TE gap above band 7 of a centred rectangular photonic crystal of round holes, with plane group c2mm

Light in the plane of an infinite crystal obeys −∇·(∇H/ε) = (2πν)² H, for the field perpendicular to the plane, where ν is 1 over the vacuum wavelength. The cell is spanned by perpendicular vectors of lengths 1 and 1.5, with the extra translation (1/2, 1/2). With centres in fractional coordinates, ε = 1 in discs of radius 0.23 centred at (1/4, 1/4) and (1/4, 3/4); ε = 1 in a disc of radius 0.17 centred at (0, 1/2); and ε = 16 elsewhere. Bound max ν₇(k) and min ν₈(k) over the Brillouin zone.

Bounds, including that on |k|, are rounded outwards (lower ones down, upper ones up). So are the percentages that bound gap/midgap, which come from the printed bounds on ν.

Wave vectors are listed in the reciprocal basis, so exp(2πi G·r) is periodic for integers G = (h, j) with h + j even, and |G|² = h² + (4/9)j². The discs fill f = 4×π×0.23²/1.5 ≈ 0.4432 and 2×π×0.17²/1.5 ≈ 0.1211 of the cell. So 1/ε has mean 0.5915 and Fourier coefficients (15/16) × Σ f F S, where F = 2J₁(x)/x at x = 2π|G| × radius, and S is the mean of exp(−2πi G·r) over the centres. These are the first few, with each entry calculated from unrounded values:

G | G² | x | F | S | coefficient
(1, 1) | 13/9 | 1.74, 1.28 | 0.667, 0.808 | 0, −1 | −0.0917
(0, 2) | 16/9 | 1.93, 1.42 | 0.602, 0.767 | −1, 1 | −0.1632
(2, 0) | 4 | 2.89, 2.14 | 0.262, 0.528 | −1, 1 | −0.0490
(1, 3) | 5 | 3.23, 2.39 | 0.154, 0.438 | 0, −1 | −0.0497
(2, 2) | 52/9 | 3.47, 2.57 | 0.085, 0.374 | 1, 1 | 0.0779
(0, 4) | 64/9 | 3.85, 2.85 | −0.005, 0.276 | 1, 1 | 0.0294
(3, 1) | 85/9 | 4.44, 3.28 | −0.097, 0.139 | 0, −1 | −0.0158

Write [g] for a function's matrix in the kept plane waves. Ritz's method, with [1/ε], gives upper bounds. By Cauchy–Schwarz, multiplication by a positive g is at least the operator that is [1/g]⁻¹ on those waves and 0 on the rest. Apply that to g = 1/ε − 1/c, with a constant c > 16. The omitted waves then decouple and see ε = c. So replacing [1/ε] by 1/c + [1/g]⁻¹ gives lower bounds, so long as each omitted wave has |k + G|² ≥ cν².

Symmetry and time reversal leave 1/4 of the zone, a quadrilateral with corners Γ = (0, 0), (0, 1), (13/18, 0) and (5/18, 1). There |k| ≤ 0.7223, so c = (least omitted |G| − 0.7223)²/0.87², rounded down, serves up to ν = 0.87. The usual inverse rule, [ε]⁻¹, is the limit c → ∞, which has no such guarantee. Where a coarse search puts the edges:

waves | next G² | c | ν₇ at Γ | ν₈ at (0, 1) | ν₈ by the inverse rule | time
19 | 85/9 | 7.3 | ≤ 1.113, no lower bound | ≤ 1.249, no lower bound | 0.824 | 3 ms
63 | 256/9 | 28 | [0.657, 0.844] | [0.739, 0.941] | 0.771 | 8 ms
201 | 85 | 95.3 | [0.677, 0.752] | [0.769, 0.834] | 0.773 | 47 ms
597 | 256 | 308 | [0.680, 0.711] | [0.775, 0.808] | 0.776 | 0.5 s

With 597 waves, the symmetry points and corners have:

k | vacuum ν² | ν₇ | ν₈
Γ | 0, 13/9 (×4), 16/9 (×2), 4 (×2) | [0.680, 0.711] | [0.799, 0.829]
(1/2, 1/2) | 13/36 (×2), 5/4 (×2), 85/36 (×2), 109/36 (×2) | [0.645, 0.677] | [0.785, 0.818]
(0, 1) | 4/9 (×2), 1 (×2), 25/9 (×4) | [0.680, 0.709] | [0.775, 0.808]
(13/18, 0) | 0.52 (×3), 1.63, 2.30 (×2), 3.41 (×4) | [0.662, 0.693] | [0.784, 0.817]

The quadratic form is convex in k. So on a triangle, the top Ritz value in the centre's seven lowest states is greatest at a corner, and bounds ν₇ from above. Five triangles give ν₇ ≤ 0.758:

corners | its ν there
Γ, (0, 1), (5/36, 1/2) | 0.733, 0.724, 0.708
Γ, (13/36, 0), (1/2, 1/2) | 0.743, 0.679, 0.717
Γ, (1/2, 1/2), (5/18, 1) | 0.758, 0.698, 0.730
(5/36, 1/2), (0, 1), (5/18, 1) | 0.712, 0.719, 0.702
(13/36, 0), (13/18, 0), (1/2, 1/2) | 0.680, 0.702, 0.702

For ν₈, take the lower-bound form, replace it by its tangent in k at the centre, and add a large penalty, of rank seven, on its own seven lowest states there. The least eigenvalue is then at most ν₈², and concave in k, so it's least at a corner. Five triangles give ν₈ ≥ 0.748, as the worst cell keeps the better bound that the same test gave on a larger cell, from which it was cut:

corners | its ν there | bound kept from a larger cell
Γ, (0, 1), (5/36, 1/2) | 0.791, 0.734, 0.797 | 0.748 on Γ, (0, 1), (5/18, 1)
Γ, (1/2, 1/2), (5/36, 1/2) | 0.780, 0.757, 0.796 | –
Γ, (13/18, 0), (1/2, 1/2) | 0.757, 0.768, 0.762 | –
(5/36, 1/2), (0, 1), (5/18, 1) | 0.782, 0.765, 0.774 | –
(5/36, 1/2), (1/2, 1/2), (5/18, 1) | 0.785, 0.781, 0.768 | –

Now bisect the worst cell repeatedly, each half keeping its parent's bound if that is better.

triangles | max ν₇ ≤ | min ν₈ ≥ | gap/midgap ≥ | time
2 + 2 | 0.777 | 0.713 | not proved | 0.6 s
5 + 5 | 0.758 | 0.748 | not proved | 1.7 s
20 + 20 | 0.714 | 0.772 | 7.8% | 7.3 s
80 + 80 | 0.711 | 0.775 | 8.6% | 27 s

So 0.711 < ν < 0.775 has no TE mode. Conversely ν₇ ≥ 0.680 at Γ and ν₈ ≤ 0.808 at (0, 1), which encloses both edges and limits the ratio to 17.3%. Before rounding, the cutoff's uncertainty in those two levels makes up nearly all of the enclosures' combined width. Those two Ritz states hold 91% and 78% of their electric energy where ε = 16.

With 299 waves and other sizes:

radius | max ν₇ | min ν₈
0.2, 0.14 | [0.613, 0.641] | [0.679, 0.721]
0.22, 0.16 | [0.654, 0.691] | [0.739, 0.786]
0.24, 0.18 | [0.707, 0.822] | [0.806, 0.864]